Counting the vibrational levels of ⁸⁸Sr–²⁰Ne

Let ρ = r/(5.8 Å) > 0 be the scaled separation in ⁸⁸Sr–²⁰Ne, and u = 1/ρ. Without rotation, in cm⁻¹,

H = −B d²/dρ² + V, B = 0.03076, V = −8u⁶ − 24.3u⁸ + 22.2u¹⁰.

B belongs to the reduced mass 16.29 daltons. V was fitted to counterpoise-corrected CCSD(T) energies in a diffuse triple-zeta basis from 4.8 to 11.0 Å (rms error 3% of the depth), so its coefficients are not the true long-range constants. The rounded numbers define H, whose continuum starts at 0.

Bound the number N of negative eigenvalues, and the scattering length of this model. All claims are about this model, not about experiment.

Bounds on the scattering length, and figures marked "at least" or "at most", are rounded outwards (lower ones down, upper ones up).

The substitution ψ(ρ) = ρφ(u) turns ⟨H⟩/B into ∫(φ′² + qφ²)du, where bound states have φ(0) = 0, and

q = V/(Bu⁴) ≈ −260.1u² − 790u⁴ + 721.7u⁶.

The long tail is now a finite well, since q ≥ 0 beyond u ≈ 1.16603. Bargmann's bound is the integral of u|q| over that well, about 120.2 + 330.93 − 308.3 = 142.83, so N ≤ 142.

The curve Au¹⁰ − Cu⁶ is solvable at zero energy, by u·exp(−√(A/B)u⁴/4) times Laguerre polynomials, and gains a level each time C/√(AB) passes 5, 13, 21, …. It lies under V for A = 10 and C = 20.11, as 12.11 − 24.3u² + 12.2u⁴ ≥ 0. Then C/√(AB) = 36.26, so N ≤ 4.

By Sturm's oscillation theorem, N is the number of nodes of the solution of φ″ = qφ that decays into the repulsive wall; it need not vanish at u = 0. Enclose q between staircases and integrate from a point beyond which q ≥ 0. The higher staircase, started with φ = 0, raises H and can only lose nodes. The lower one, started with φ′ = 0, can only gain them. On 5 steps of 0.24, with the phase 0.24√(−q) of each step in units of π:

u | q at most | phase | nodes so far | q at least | phase | nodes so far
1.2 to 0.96 | 143 | – | 0 | −346 | 1.42 | 1
0.96 to 0.72 | −246 | 1.20 | 1 | −349 | 1.43 | 3
0.72 to 0.48 | −93 | 0.74 | 2 | −247 | 1.20 | 4
0.48 to 0.24 | −17 | 0.31 | 2 | −94 | 0.74 | 5
0.24 to 0 | 0 | – | 2 | −18 | 0.32 | 5

These staircases give 2 ≤ N ≤ 5. Once the two counts agree, no level crosses zero between the staircases, and the scattering length −5.8φ′(0)/φ(0) Å lies between theirs. Starting from u = 1.5:

steps | N | scattering length (Å) | time
16 | 3 to 4 | no bound | 20 ms
64 | 4 | [13, 26] | 70 ms
256 | 4 | [16.5, 19.5] | 10 ms
1024 | 4 | [17.56, 18.27] | 50 ms
4096 | 4 | [17.82, 18.00] | 200 ms

So ⁸⁸Sr–²⁰Ne has exactly 4 vibrational levels in this model. Bargmann's integral is 35.7 times that, and the solvable curve is sharp. The semiclassical count, the integer part of ∫√(−q)du/π + 3/8 = 4.336, is right. Gribakin and Flambaum's estimate of the length is 11.1332(1 − tan 3.8362449π) = 17.426 Å, which is too low by at least 0.39 Å. Some other isotopes, with 4096 steps:

pair | B | semiclassical | N | scattering length (Å)
⁸⁷Sr–²¹Ne | 0.02963 | 4.41 | 4 | [14.97, 15.12]
⁸⁸Sr–²¹Ne | 0.02956 | 4.42 | 4 | [14.80, 14.96]
⁸⁶Sr–²²Ne | 0.02862 | 4.48 | 4 | [12.57, 12.73]
⁸⁸Sr–²²Ne | 0.02849 | 4.49 | 4 | [12.26, 12.42]

Gaps and ratios use the printed bounds unless stated. Intermediate decimals and uncertified values are each rounded from full precision.